Contact forces on a line: energy bounds for AABBC with masses 4 : 1 : 2

Particles on a continuous line, at zero total momentum, have H = Σpᵢ²/2mᵢ − Σgᵢⱼ δ(xᵢ − xⱼ), with ħ = 1, masses m_A = 4, m_B = 1 and m_C = 2, and couplings g_AA = 1, g_AB = 3, g_AC = 1, g_BB = 0 and g_BC = −1. Like particles are bosons. Bound the bottom E of the spectrum of AABBC, and test its stability.

Bounds given as decimals are rounded outwards (lower ones down, upper ones up), and decimal values of ε down. Percentages come from the printed numbers.

Pairs. If the kinetic energy is shared out as Σaᵢⱼpᵢⱼ², with pᵢⱼ conjugate to xᵢ − xⱼ, each attractive pair contributes at least −g²/4a. With μ the reduced mass, the naive a = 1/(8μ) drops the pairs' overall motion, and Hall and Post's a = (mᵢ + mⱼ)/(2μΣm) does not. Their optimized version also mixes spectators' momenta into each pᵢⱼ (particles are numbered alphabetically). Percentages are gaps to the best upper bound, relative to its size.
The attractive pairs AA, AB and AC get a = (1/16, 5/32, 3/32) and E ≥ −4 + 4 × (−72/5) + 2 × (−8/3) = −1004/15 (201%), or a = (1/6, 25/96, 3/16) and E ≥ −3/2 + 4 × (−216/25) + 2 × (−4/3) ≥ −38.73 (74%). With p₁₂ = (p₁ − p₂)/2, p₁₃ = (p₁ − p₃)/2 + (127/638)p₂ + (193/638)p₄ + (177/638)p₅ and p₁₅ = (p₁ − p₅)/2 + (35/102)p₂ + (235/612)(p₃ + p₄), the shares can be a = (0.10058, 0.38812, 0.17901), rounded down, and E ≥ −28.47 (28%).

Orderings. Cut space into the orderings of the particles, and split each contact's g into shares y and y′ for the two orderings that meet there. In one ordering, give the particles numbers u that step up by y from left to right. Completing the squares |∂ᵢΨ + 2mᵢuᵢΨ|², with Σmu shifted to 0, absorbs those shares and leaves the energy ε = −2[Σmu² − (Σmu)²/Σm], so E ≥ min ε. One choice is y = g/2. Another is Barta's, 2mᵢuᵢ = −∂ᵢ ln ψ for ψ = exp(−Σκᵢⱼ|xᵢ − xⱼ|) with κ = μg, and then ε is ψ's local energy. Mirror images are counted together.
Here κ = 2 (AA), 12/5 (AB), 4/3 (AC), 0 (BB) and −2/3 (BC).
ordering | ε for y = g/2 | 2mu from ψ | its ε
AABBC | −27/2 | −122/15, −62/15, 82/15, 82/15, 4/3 | −611/15
AABCB | −31/3 | −122/15, −62/15, 82/15, 8/3, 62/15 | −107/3
AACBB | −17/6 | −122/15, −62/15, 4, 62/15, 62/15 | −1417/45
ABABC | −205/3 | −122/15, 2/3, 2/3, 82/15, 4/3 | −359/15
ABACB | −1235/24 | −122/15, 2/3, 2/3, 8/3, 62/15 | −283/15
ABBAC | −148/3 | −122/15, 2/3, 2/3, 82/15, 4/3 | −967/75
ABBCA | −65/6 | −122/15, 2/3, 2/3, −4/3, 122/15 | −1307/75
ABCAB | −443/24 | −122/15, 2/3, 0, 10/3, 62/15 | −829/45
ABCBA | −17 | −122/15, 2/3, 0, −2/3, 122/15 | −16.99
ACABB | −52/3 | −122/15, 4/3, −22/15, 62/15, 62/15 | −391/15
ACBAB | −61/3 | −122/15, 4/3, −2/3, 10/3, 62/15 | −283/15
BAABC | −443/24 | −62/15, −10/3, 2/3, 82/15, 4/3 | −1903/75
BAACB | −19/2 | −62/15, −10/3, 2/3, 8/3, 62/15 | −1523/75
BABAC | −419/6 | −62/15, −10/3, 2/3, 82/15, 4/3 | −43/3
BACAB | −20 | −62/15, −10/3, 0, 10/3, 62/15 | −19.87
BBAAC | −89/6 | −62/15, −62/15, 22/15, 82/15, 4/3 | −323/15
Halving is limited by BABAC, where u = (0, 3/2, 3, 9/2, 5) and E ≥ −2[149 − 37²/12] = −419/6 (214%). Barta's choice is limited by AABBC, and gives E ≥ −611/15 (83%).

Best shares. Maximizing min ε, with y + y′ ≥ g at each contact, is a convex problem, whose solution is rounded here. The last column compares its multipliers with the orderings' probabilities in the best one-term trial state, each rounded so that they add up to 1.
ordering | y | ε | probability
AABBC | 0.5, 2.35, 0, −1.96 | −22.68 | 0.133 / 0.101
AABCB | 0.5, 2.55, −1.6, 0.96 | −22.75 | 0.016 / 0.015
AACBB | 0.5, 1.43, 0.6, 0 | −22.63 | 0.014 / 0.010
ABABC | 0.95, 0.65, 1.83, −2.19 | −22.67 | 0.125 / 0.127
ABACB | 0.96, 0.45, 0.6, 1.19 | −22.56 | 0.017 / 0.019
ABBAC | 1.18, 0, 1.17, −0.77 | −22.64 | 0.064 / 0.089
ABBCA | 1.45, 0, −0.94, 1.77 | −22.70 | 0.009 / 0.007
ABCAB | 1.11, 0.13, 0.4, 1.75 | −22.57 | 0.015 / 0.013
ABCBA | 1.25, −0.06, −0.06, 1.25 | −22.68 | 0.003 / 0.004
ACABB | 1.41, −0.43, 1.9, 0 | −22.78 | 0.021 / 0.012
ACBAB | 1.67, −1.13, 1.1, 1.55 | −22.65 | 0.019 / 0.014
BAABC | 2.05, 0.5, 2.1, −2.19 | −22.71 | 0.238 / 0.231
BAACB | 2.04, 0.5, 0.63, 1.19 | −22.77 | 0.032 / 0.035
BABAC | 1.82, 0.67, 0.9, −0.67 | −22.48 | 0.132 / 0.162
BACAB | 1.89, 0.37, 0.37, 1.89 | −22.63 | 0.015 / 0.012
BBAAC | 0, 2.33, 0.5, −0.41 | −22.73 | 0.147 / 0.149
So E ≥ −22.78, and with six decimals in y, E ≥ −22.66 (1.9%, 0.1 s).

Upper bounds. The state exp(−Σ c × gap between neighbours) is continuous if each rate c depends only on the two groups that the gap separates, and an ordering then has weight Π1/c, as does its mirror image.
Barta's ψ has c = 122/15 (A|ABBC), 62/15 (B|AABC), 4/3 (C|AABB), 184/15 (AA|BBC), 112/15 (AB|ABC), 34/5 (AC|ABB), 124/15 (BB|AAC) and 34/5 (BC|AAB), and the weighted mean of its unrounded ε gives E ≤ −21.49. Rates (8, 4.4, 0.67, 9.9, 7.9, 7.7, 8.6, 5.4) give −22.03, and a sum of six such terms gives −22.24 (10 s).

Result. The same method bounds the fragments, whose energies are the break-up thresholds. For the whole cluster, −22.66 ≤ E ≤ −22.24. The thresholds obey E(AABB) ≥ −22.43, E(AABC) ≥ −12.40, E(AAB) + E(BC) ≥ −11.32 and E(ABB) + E(AC) ≥ −7.95, and the rest are no lower than the last, so stability is not proved.